Cluster expansion of a lattice gas on the hcp lattice: how to share the energy among clusters

The infinite hcp lattice consists of the integer points (x, y, z) with x − y ≡ 0 mod 3 for even z and x − y ≡ 1 mod 3 for odd z, with metric R² = x² + xy + y² + 2z². Each site has an occupation n = 0 or 1, and H = Σ V nᵢnⱼ + Σ W nᵢnⱼnₖ − Σ μ nᵢ, counting each pair once, with couplings labelled by symmetry class. W acts on every image of the equilateral triangle (0,0,0), (1,1,0), (−1,2,0) (1 per site).

class | R² | example | pairs per site
1 | 3 | (0,0,0) to (1,1,0), Δz = 0 | 3
1′ | 3 | (0,0,0) to (1,0,1), Δz = ±1 | 3
3 | 8 | (0,0,0) to (0,0,2) | 1

Bound the ground-state energy per site, E₀, for (V₁, V₁′, V₃, W, μ) = (5, 3, 2, 2, 26), (5, 3, −2, −2, 20) and (6, −1, 2, −2, 4).

With spatial averages θ = ⟨n⟩, P = ⟨nᵢnⱼ⟩ and T = ⟨nᵢnⱼnₖ⟩, the energy per site is E = 3V₁P₁ + 3V₁′P₁′ + V₃P₃ + WT − μθ. If a cluster's energy ε averages to E over its symmetry images, then E₀ ≥ min ε. Equal shares divide each coefficient by the number of such terms in the cluster. Optimized shares, from a linear program, move weight between terms that are congruent under the lattice's symmetries. Consistent marginals also allow differences of congruent products that are not in H, which average to zero too. Every bound is checked exactly on all states. The clusters need not be nested, and a site's letter also stands for its value.

sites | cluster | terms in θ, P₁, P₁′, P₃, T | states up to symmetry
5 | a (0,0,0), b (1,0,1), c (−1,1,1), d (0,2,1), e (0,0,2) | 5, 3, 4, 1, 1 | 18
8 | a (1,0,−1), b (1,−2,0), c (2,−1,0), d (0,0,0), e (3,0,0), f (1,1,0), g (−1,2,0), k (1,0,1) | 8, 9, 6, 1, 3 | 60
9 | a (0,0,0), b (1,1,0), c (−1,2,0), d (1,0,1), e (−1,1,1), f (0,2,1), g (0,0,2), k (1,1,2), l (−1,2,2) | 9, 9, 12, 3, 3 | 74
10 | a (0,0,0), b (1,1,0), c (−1,2,0), d (0,−1,1), e (1,0,1), f (−1,1,1), g (0,2,1), k (0,0,2), l (1,1,2), m (−1,2,2) | 10, 11, 14, 3, 3 | 336
12 | a (1,0,−1), b (−1,1,−1), c (0,2,−1), d (0,0,0), e (1,1,0), f (−1,2,0), g (1,0,1), k (−1,1,1), l (0,2,1), m (0,0,2), o (1,1,2), p (−1,2,2) | 12, 12, 18, 6, 4 | 430

The 5-site cluster can be checked by hand. The table below lists its states up to symmetry, with their sums of the terms in θ, P₁, P₁′, P₃, T, and their energies.
For (5, 3, 2, 2, 26), equal shares for (θ, P₁, P₁′, P₃, T) are (−26/5, 5, 9/4, 2, 2), which gives ε₁ ≥ −68/5. Adding (39/20)(a + e) + (31/30)d − (37/15)(b + c) − (5/6)(bd + cd) + (5/3)bc, which averages to 0, gives ε₁′ ≥ −26/3.
For (5, 3, −2, −2, 20), equal shares are (−4, 5, 9/4, −2, −2), which gives ε₂ ≥ −14. Adding (13/4)(a + e) + (1/6)d − (10/3)(b + c) − (7/6)(bd + cd) + (7/3)bc, which averages to 0, gives ε₂′ ≥ −22/3.
For (6, −1, 2, −2, 4), equal shares are (−4/5, 6, −3/4, 2, −2), which gives ε₃ ≥ −47/20. Adding (4/5)(a + e) − (31/30)d − (17/60)(b + c), which averages to 0, gives ε₃′ ≥ −11/6.

abcde | sums of its terms | 20ε₁ | 12ε₁′ | 4ε₂ | 12ε₂′ | 20ε₃ | 12ε₃′
00000 | 0, 0, 0, 0, 0 | 0 | 0 | 0 | 0 | 0 | 0
00001 | 1, 0, 0, 0, 0 | −104 | −39 | −16 | −9 | −16 | 0
00010 | 1, 0, 0, 0, 0 | −104 | −50 | −16 | −46 | −16 | −22
00011 | 2, 0, 0, 0, 0 | −208 | −89 | −32 | −55 | −32 | −22
00100 | 1, 0, 0, 0, 0 | −104 | −92 | −16 | −88 | −16 | −13
00101 | 2, 0, 1, 0, 0 | −163 | −104 | −23 | −70 | −47 | −22
00110 | 2, 1, 0, 0, 0 | −108 | −92 | −12 | −88 | 88 | 37
00111 | 3, 1, 1, 0, 0 | −167 | −104 | −19 | −70 | 57 | 28
01100 | 2, 1, 0, 0, 0 | −108 | −104 | −12 | −88 | 88 | 46
01101 | 3, 1, 2, 0, 0 | −122 | −89 | −10 | −43 | 42 | 28
01110 | 3, 3, 0, 0, 1 | 28 | −30 | 4 | −66 | 272 | 144
01111 | 4, 3, 2, 0, 1 | 14 | −15 | 6 | −21 | 226 | 126
10001 | 2, 0, 0, 1, 0 | −168 | −54 | −40 | −42 | 8 | 24
10011 | 3, 0, 0, 1, 0 | −272 | −104 | −56 | −88 | −8 | 2
10101 | 3, 0, 2, 1, 0 | −182 | −92 | −38 | −76 | −38 | −7
10111 | 4, 1, 2, 1, 0 | −186 | −92 | −34 | −76 | 66 | 43
11101 | 4, 1, 4, 1, 0 | −96 | −50 | −16 | −22 | 36 | 34
11111 | 5, 3, 4, 1, 1 | 40 | 24 | 0 | 0 | 220 | 132

For (5, 3, 2, 2, 26), take particles only where 2x + 2y + z ≡ 0, 3 mod 4 (4-site cell, space group C2/m). Its moments (θ, P₁, P₁′, P₃, T) are (1/2, 1/6, 1/4, 0, 0), so E₀ ≤ −33/4. The table gives a lowest state of each cluster under equal shares, and its lower bounds. Gaps, in brackets, are relative to the ordering energy (a uniformly random configuration’s energy minus this one’s), −25/4 + 33/4 = 2. Consistent marginals gain nothing over optimized shares on these clusters.

sites | lowest state | equal | optimized
5 | 10011 | −68/5 (268%) | −26/3 (21%)
8 | 11001011 | −57/4 (300%) | −33/4
9 | 011010110 | −161/18 (35%) | −26/3 (21%)
10 | 0011001110 | −1495/154 (73%) | −33/4
12 | 011010100101 | −9 (38%) | −26/3 (21%)

So E₀ = −33/4. On 5 sites equal shares pick 10011, which, averaged over the cluster's symmetries, gives ⟨b⟩ = 0 but ⟨a⟩ = 1, although these are congruent.

For (5, 3, −2, −2, 20), take particles only where x + y ≡ 0 mod 2 (4-site cell, B19 order). Its moments are (1/2, 1/6, 1/6, 1/2, 0), so E₀ ≤ −7. Gaps, in brackets, are relative to the ordering energy, −19/4 + 7 = 9/4. Consistent marginals gain nothing over optimized shares on these clusters. An entry “same” repeats the bound to its left.

sites | lowest state | equal | optimized
5 | 10011 | −14 (311%) | −22/3 (15%)
8 | 11001011 | −29/2 (333%) | −7
9 | 011010011 | −137/18 (27%) | −22/3 (15%)
10 | 0111000011 | −284/33 (71%) | −7
12 | 001100001100 | −22/3 (15%) | same

So E₀ = −7.

For (6, −1, 2, −2, 4), take particles only where x + y − z ≡ 0 mod 3 (6-site cell, space group C2/c). Its moments are (1/3, 0, 1/9, 0, 0), so E₀ ≤ −5/3. Gaps, in brackets, are relative to the ordering energy, 2 + 5/3 = 11/3. Consistent marginals gain nothing over optimized shares on these clusters.

sites | lowest state | equal | optimized
5 | 00101 | −47/20 (19%) | −11/6 (4.5%)
8 | 00011001 | −2 (9.1%) | −5/3
9 | 001001010 | −11/6 (4.5%) | same
10 | 0011001010 | −71/35 (9.9%) | −5/3
12 | 001001010100 | −11/6 (4.5%) | same

So E₀ = −5/3. On 5 sites equal shares pick 00101, which gives ⟨d⟩ = 0 but ⟨a⟩ = 1/2.

The linear programs for the two largest clusters took 0.2 s on 10 sites and 0.2 s on 12 sites.